Casimir bounds for spins 1/2 and 1 on a triangulated polyhedron with 16 vertices

Sites 1, 2, 10, 12 have spin s = 1; sites 3…9, 11, 13, 14, 15, 16 have spin s = 1/2. H = Σ J Sᵢ·Sⱼ over 42 bonds:
J = 2 on 1–2, 10–12
J = 1 on the path 3–4–…–9, 3–6, 3–14, 3–15, 4–8, 4–14, 5–7, 5–8, 6–15, 7–9, 7–11, 7–15, 8–13, 8–14, 9–11, 9–13, 11–15, 11–16, 13–14, 13–16, 14–15, 14–16, 15–16
J = −1 on 1–3, 1–5, 1–6, 2–3, 2–4, 2–5, 9–10, 10–11, 10–13, 11–12, 12–13, 12–16
Bound E₀, the lowest of its 331,776 energies, by splitting H into solvable pieces.

Bounds are rounded outwards (lower ones down, upper ones up). Gaps, the slack and its shares come from the printed numbers.

If H is a sum of pieces, E₀ is at least the sum of their lowest eigenvalues. S(A) sums the spins on the sites A, so S(A)² = Σ s(s+1) + 2Σ Sᵢ·Sⱼ. Two such spins of sizes a and b, coupled to c (written a ⊗ b → c), have S(A)·S(B) = [c(c+1) − a(a+1) − b(b+1)]/2. Images are under the 8 symmetries generated by (3 5)(7 15)(8 14)(9 16)(10 12), (1 2)(4 6)(7 8)(11 13)(14 15) and (1 10 2 12)(3 11 5 13)(4 16 6 9)(7 8 14 15).

Minimizing each bond, E₀ ≥ −2×2×1×(1 + 1) − 12×(1/2)×1 − 28×(1/2)×(1/2 + 1) = −35. That would need S₇·S(5,6,8,9,11,15) = −6×0.75 = −4.5, below its minimum −2.

A star is a site with some of its neighbours. A linear program shares the couplings among stars:
  0.5 S₇·S(5,6,8,9,11,15) ≥ −0.5×(1/2)×(3 + 1) = −1 [4 images]
  0.5 S₃·S(4,6,14,15) ≥ −0.5×(1/2)×(2 + 1) = −0.75; likewise S₅·S(4,6,7,8), S₁₁·S(7,9,15,16) and S₁₃·S(8,9,14,16)
  0.5 S₄·S(3,5,8,14) ≥ −0.5×(1/2)×(2 + 1) = −0.75; likewise S₆·S(3,5,7,15), S₉·S(7,8,11,13) and S₁₆·S(11,13,14,15)
  2 S₁·S₂ ≥ −2×1×(1 + 1) = −4; likewise S₁₀·S₁₂
  −S₁·S₃ ≥ −1×(1/2) = −0.5; likewise S₁·S₅, S₂·S₃, S₂·S₅, S₁₀·S₁₁, S₁₀·S₁₃, S₁₁·S₁₂ and S₁₂·S₁₃
  −S₁·S₆ ≥ −1×(1/2) = −0.5; likewise S₂·S₄, S₉·S₁₀ and S₁₂·S₁₆
Pairs in several pieces get their full J: 2×0.5 = 1 on 3–4, 3–14, 4–8, 7–8 (and pairs equivalent by symmetry). So E₀ ≥ −4×1 − 4×0.75 − 4×0.75 − 2×4 − 8×0.5 − 4×0.5 = −24. No weights do better: ⟨Sᵢ·Sⱼ⟩ = −2 on 1–2; 0.5 on 1–3, 1–6; −0.375 on 3–4, 3–14, 4–8; −0.25 on 7–8 (and images) obeys all such inequalities at this energy. But it makes S(3,4,14)² = 2.25 + 2×(−3×0.375) = 0, below its minimum 0.75.

Adding triangles:
  0.5 S(3,4,14)² ≥ 0.5×(1/2)×(3/2) = 0.375 [8 images]
  0.5 S₇·S(8,15) ≥ −0.5×(1/2)×(1 + 1) = −0.5; likewise S₈·S(7,14), S₁₄·S(8,15) and S₁₅·S(7,14)
  2 S₁·S₂ ≥ −2×1×(1 + 1) = −4; likewise S₁₀·S₁₂
  −S₁·S₃ ≥ −1×(1/2) = −0.5; likewise S₁·S₅, S₂·S₃, S₂·S₅, S₁₀·S₁₁, S₁₀·S₁₃, S₁₁·S₁₂ and S₁₂·S₁₃
  −S₁·S₆ ≥ −1×(1/2) = −0.5; likewise S₂·S₄, S₉·S₁₀ and S₁₂·S₁₆
Pairs in several pieces get their full J: 2×0.5 = 1 on 7–8 (and pairs equivalent by symmetry). Subtract the squares' s(s+1) terms, 12×0.75 = 9. So E₀ ≥ 8×0.375 − 4×0.5 − 2×4 − 8×0.5 − 4×0.5 − 9 = −22. Bicliques such as S(3,5)·S(1,2,4,6) gain nothing.

S(A)², S(B)² and S(A)·S(B) commute, so mixed pieces are solvable too, bonded or not:
  (7/16) S₇·S(5,6,8,9,11,15) + (7/128) S(5,6,8,9,11,15)² is least at 1/2 ⊗ 2 → 3/2: (7/16)×(−3/2) + (7/128)×6 = −21/64 [4 images]
  −(3/64) S(3,4)·S(7,8,13) + (3/256) S(3,4)² + (1/64) S(7,8,13)² is least at 1 ⊗ 3/2 → 5/2: −(3/64)×(3/2) + (3/256)×2 + (1/64)×(15/4) = 3/256 [8 images]
  −(3/64) S(3,4)·S(7,15,16) + (3/256) S(3,4)² + (1/64) S(7,15,16)² is least at 1 ⊗ 3/2 → 5/2: −(3/64)×(3/2) + (3/256)×2 + (1/64)×(15/4) = 3/256 [8 images]
  −(1/128) S(3,4)·S(13,14,16) + (1/512) S(3,4)² + (61/256) S(13,14,16)² is least at 1 ⊗ 1/2 → 3/2: −(1/128)×(1/2) + (1/512)×2 + (61/256)×(3/4) = 183/1024 [8 images]
  −(93/256) S₁·S(3,6) + (93/512) S(3,6)² is least at 1 ⊗ 1 → 2: −(93/256)×1 + (93/512)×2 = 0 [8 images]
  −(163/256) S₃·S(1,2) + (1/2) S(1,2)² is least at 1/2 ⊗ 0 → 1/2: −(163/256)×0 + (1/2)×0 = 0 [4 images]
  −(35/128) S₁·S₆ ≥ −(35/128)×1×(1/2) = −35/256; likewise S₂·S₄, S₉·S₁₀ and S₁₂·S₁₆
  −(7/32) S₇·S₁₄ ≥ −(7/32)×(1/2)×(1/2) = −7/128; likewise S₈·S₁₅
Pairs in several pieces get their full J: 2×1 = 2 on 1–2; −93/256 − 163/256 = −1 on 1–3; −35/128 − 2×93/256 = −1 on 1–6; 61/128 + 93/256 + 7/64 + 2×3/128 + 1/256 = 1 on 3–4; 7/64 + 1/32 − 3×3/64 = 0 on 3–7, 4–7; 7/64 − 2×1/128 − 2×3/64 = 0 on 3–11, 4–9; 61/128 + 7/16 + 7/64 + 1/32 − 1/128 − 3/64 = 1 on 3–14, 4–8; 2×7/64 − 4×1/128 − 4×3/64 = 0 on 3–16; 2×7/16 + 4×1/32 = 1 on 7–8; 2×7/64 − 7/32 = 0 on 7–14 (and pairs equivalent by symmetry). Subtract the squares' s(s+1) terms, (355/32)×(3/4) + 4×2 = 2089/128. So E₀ ≥ −4×21/64 + 8×3/256 + 8×3/256 + 8×183/1024 − 4×35/256 − 2×7/128 − 2089/128 = −1067/64.

Any state's mean energy bounds E₀ from above. A collinear state with 2, 4, 5, 9, 10, 13, 15 down frustrates 14 bonds and gives −2×2 − 8×0.5 − 18×0.25 + 10×0.25 + 4×0.5 = −8. In a coupled state Sᵢ acts as gᵢS(A) (projection theorem), with g = 1 at first. Joining A to B adds the energy K times the product S(A)·S(B), where K = Σ J gᵢgⱼ over the bonds between them:
  Align S(3,5) to 1: g = 1/2.
  Align S(4,6) to 1: g = 1/2.
  Align S(7,14) to 1: g = 1/2.
  Align S(8,15) to 1: g = 1/2.
  Align S(9,16) to 1: g = 1/2.
  Align S(11,13) to 1: g = 1/2.
  S₁ with S₂, 1 ⊗ 1 → 0: product (0 − 2 − 2)/2 = −2, K = 2, energy −4.
  S₁₀ with S₁₂, 1 ⊗ 1 → 0: product (0 − 2 − 2)/2 = −2, K = 2, energy −4.
  S(9,16) with S(11,13), 1 ⊗ 1 → 0: product (0 − 2 − 2)/2 = −2, K = 4×1×(1/2)×(1/2) = 1, energy −2.
  S(7,14) with S(8,15), 1 ⊗ 1 → 0: product (0 − 2 − 2)/2 = −2, K = 4×1×(1/2)×(1/2) = 1, energy −2.
  S(3,5) with S(4,6), 1 ⊗ 1 → 0: product (0 − 2 − 2)/2 = −2, K = 4×1×(1/2)×(1/2) = 1, energy −2.
So E₀ ≤ −2×4 − 3×2 = −14, with S = 0.

method | certified E₀ | relative gap to −14.515
42 bonds | ≥ −35.000 | 141%
+ 604 stars | ≥ −24.000 | 65%
+ 28 triangles | ≥ −22.000 | 52%
+ 63 bicliques | ≥ −22.000 | 52%
46 pieces as above | ≥ −16.672 | 15%
best mixed pieces found on pairs, ≤ 6 connected sites, stars or bicliques (0.5 s) | ≥ −16.437 | 13%
SDP, ⟨O†O⟩ ≥ 0 for O linear in the spins (23 moments, <0.1 s) | ≥ −21.641 | 49%
SDP, O quadratic (834 moments, 1 s) | ≥ −14.834 | 2.2%
collinear | ≤ −8.000 | 45%
coupled | ≤ −14.000 | 3.5%
matrix-product state (80 multiplets kept, S = 0, 2 s) | ≤ −14.515 | 0

Uncertified ⟨Sᵢ·Sⱼ⟩, averaged over images, in the matrix-product state (coupled state in brackets): −1.976 (−2.000) on 1–2, −0.008 (0.000) on 1–3, 0.123 (0.000) on 1–6, −0.450 (−0.500) on 3–4, −0.056 (0.000) on 3–14, −0.056 (0.000) on 4–8, −0.420 (−0.500) on 7–8. The last split's slack, −14.515 + 16.672 = 2.157, divides among its pieces by how far their means in that state (from unrounded correlations) exceed their minima:
piece | mean | minimum | share with images
−(1/128) S(3,4)·S(13,14,16) + (1/512) S(3,4)² + (61/256) S(13,14,16)² | 0.270 | 183/1024 | 34%
−(93/256) S₁·S(3,6) + (93/512) S(3,6)² | 0.067 | 0 | 25%
−(35/128) S₁·S₆ | −0.034 | −35/256 | 19%
−(163/256) S₃·S(1,2) + 0.5 S(1,2)² | 0.034 | 0 | 6%
−(3/64) S(3,4)·S(7,8,13) + (3/256) S(3,4)² + (1/64) S(7,8,13)² | 0.026 | 3/256 | 5%
−(3/64) S(3,4)·S(7,15,16) + (3/256) S(3,4)² + (1/64) S(7,15,16)² | 0.026 | 3/256 | 5%
0.4375 S₇·S(5,6,8,9,11,15) + (7/128) S(5,6,8,9,11,15)² | −0.304 | −21/64 | 4%
−(7/32) S₇·S₁₄ | −0.042 | −7/128 | 1%
Rounding makes the shares total 99%.